Local energies of the spin-(1, ½) XXZ chain with a field along z

Each cell n ∈ ℤ has spins aₙ and bₙ of lengths 1 and ½ (ħ = 1), and

H = Σₙ [aˣₙbˣₙ + aʸₙbʸₙ + bˣₙaˣₙ₊₁ + bʸₙaʸₙ₊₁ + 3 (aᶻₙbᶻₙ + bᶻₙaᶻₙ₊₁) − 0.75 (aᶻₙ + bᶻₙ)].

Bound the ground-state energy per cell, e, by Barta's inequality with Jastrow functions.

Bounds are rounded outwards (lower ones down, upper ones and ⟨H⟩ up), but a fraction's decimal after ≈ is rounded to the nearest. Gaps come from the printed bounds.

Turning every aₙ by π about z leaves no positive off-diagonal element. The ground state is then nonnegative, so for any ψ > 0, e is an average of the local energy Hψ/ψ per cell over configurations, and at least its minimum. For spins of length s and z component m, put ψ = φ Π √binomial(2s, s + m). A step from m to m ± 1 then contributes s ∓ m in place of a square root. A pattern lists the sites in the order a₁, b₁, a₂, … and repeats. In patterns, +, 0 and − are m = 1, 0 and −1.

For φ = 1 the local energy is 1.875 on +↑, −5.375 on +↓, −1.375 on 0↑, −0.625 on 0↓, −4.625 on −↑ and −3 on +↓0↓, and a search of all patterns finds nothing lower than −5.375.

For φ = Πₙ u^(bᶻₙ) v^((aᶻₙ)²), lowering aᶻₙ and raising bᶻₙ multiplies φ by u v^(−2aᶻₙ + 1); lowering bᶻₙ and raising aᶻₙ₊₁, by u⁻¹ v^(2aᶻₙ₊₁ + 1) (with the values before the move).

pattern | local energy | at u = 2/3, v = 7/3
+↑ | 1.875 | 1.8750
+↓ | −3.375 − 2uv⁻¹ | −3.9464
0↑ | −0.375 − u⁻¹v | −3.8750
0↓ | 0.375 − uv | −1.1806
−↑ | −2.625 − 2u⁻¹v⁻¹ | −3.9107
0↑−↑ | −1.5 − u⁻¹v⁻¹ − 0.5u⁻¹v | −3.8929

Each piece of the local energy depends on at most two consecutive spins, so a configuration is a path through overlapping words, and the lowest is a cycle. The table shows a few, including the lowest from a search of them all, the pattern +↓, so e ≥ −221/56 ≈ −3.9464.

For φ = Πₙ u^(bᶻₙ) v^(2 (aᶻₙbᶻₙ + bᶻₙaᶻₙ₊₁)), lowering aᶻₙ and raising bᶻₙ multiplies φ by u v^(−2bᶻₙ₋₁ + 2aᶻₙ + 2aᶻₙ₊₁ − 1); lowering bᶻₙ and raising aᶻₙ₊₁, by u⁻¹ v^(−2aᶻₙ − 2aᶻₙ₊₁ + 2bᶻₙ₊₁ − 1).

pattern | local energy | at u = 1/2, v = 2/3
+↑ | 1.875 | 1.8750
+↓ | −3.375 − 2uv⁴ | −3.5725
0↑ | −0.375 − u⁻¹ | −2.3750
0↓ | 0.375 − u | −0.1250
−↑ | −2.625 − 2u⁻¹v⁴ | −3.4151
+↑0↓ | −0.375 − 0.25u⁻¹v⁻⁴ − 0.75u | −3.2813
+↑0↓0↑+↓ | −0.375 − 0.25(u⁻¹v⁻⁴ + uv⁻²) − 0.5uv² | −3.2986

With words of four spins, the search finds no cycle below the pattern +↓, so e ≥ −2315/648 ≈ −3.5725.

For φ = Πₙ u^(bᶻₙ) v^((aᶻₙ)²) w^(2 (aᶻₙbᶻₙ + bᶻₙaᶻₙ₊₁)) t^(aᶻₙaᶻₙ₊₁), lowering aᶻₙ and raising bᶻₙ multiplies φ by u v^(−2aᶻₙ + 1) w^(−2bᶻₙ₋₁ + 2aᶻₙ + 2aᶻₙ₊₁ − 1) t^(−aᶻₙ₋₁ − aᶻₙ₊₁); lowering bᶻₙ and raising aᶻₙ₊₁, by u⁻¹ v^(2aᶻₙ₊₁ + 1) w^(−2aᶻₙ − 2aᶻₙ₊₁ + 2bᶻₙ₊₁ − 1) t^(aᶻₙ + aᶻₙ₊₂).

pattern | local energy | at u = 4/9, v = 7/5, w = 5/6, t = 4/3
+↑ | 1.875 | 1.8750
+↓ | −3.375 − 2uv⁻¹w⁴t⁻² | −3.54723
0↑ | −0.375 − u⁻¹v | −3.5250
0↓ | 0.375 − uv | −0.2472
−↑ | −2.625 − 2u⁻¹v⁻¹w⁴t⁻² | −3.4969
+↑0↓ | −0.375 − 0.25(u⁻¹vw⁻⁴t² + uvt⁻²) − 0.5uv⁻¹ | −3.5243

With words of five spins, the search finds no cycle below the pattern +↓, so e ≥ −3.5473.

A matrix-product state of bond dimension 16 gives e ≤ −3.540697. Each row below optimizes one factor for every product of z components of its type, but for the conserved total, whose factor affects only ⟨H⟩ and is tuned for that. Distances count places in the order above. The factors printed above were simplified, so a row of the same type can do better. A gap is the distance to −3.540697 as a fraction of |e| ≈ 3.540697.

products | factors | e ≥ | gap | some lowest patterns | ⟨H⟩ in ψ | time without ⟨H⟩
one site | 2 | −3.937 | 11% | +↓, 0↑, −↑ | −1.125 | 0.01 s
pairs, distance ≤ 1 | 4 | −3.552 | 0.32% | +↓, −↑, +↑0↓ | −3.148 | 0.03 s
pairs, distance ≤ 2 | 6 | −3.5457 | 0.14% | +↓, 0↑, −↑ | −2.911 | 0.04 s
pairs, distance ≤ 3 | 8 | −3.5448 | 0.12% | +↓, −↑, +↑−↑+↓ | −3.085 | 0.06 s
pairs, distance ≤ 4 | 10 | −3.5440 | 0.093% | +↓, −↑, +↑0↓+↓ | −3.082 | 0.3 s
degree ≤ 4, distance ≤ 1 | 6 | −3.5482 | 0.21% | +↓, 0↑, −↑ | −3.091 | 0.03 s
degree ≤ 4, distance ≤ 2 | 16 | −3.5455 | 0.14% | +↓, 0↑, −↑ | −3.391 | 0.3 s

So local energies and that state give −3.5440 ≤ e ≤ −3.540697. The lower bound comes from the optimized factors of the row “pairs, distance ≤ 4”, by a separate certificate that is not printed. For comparison, locally translation-invariant density matrices on seven spins give e ≥ −3.540703 (1 s). Altogether, with those density matrices, −3.540703 ≤ e ≤ −3.540697.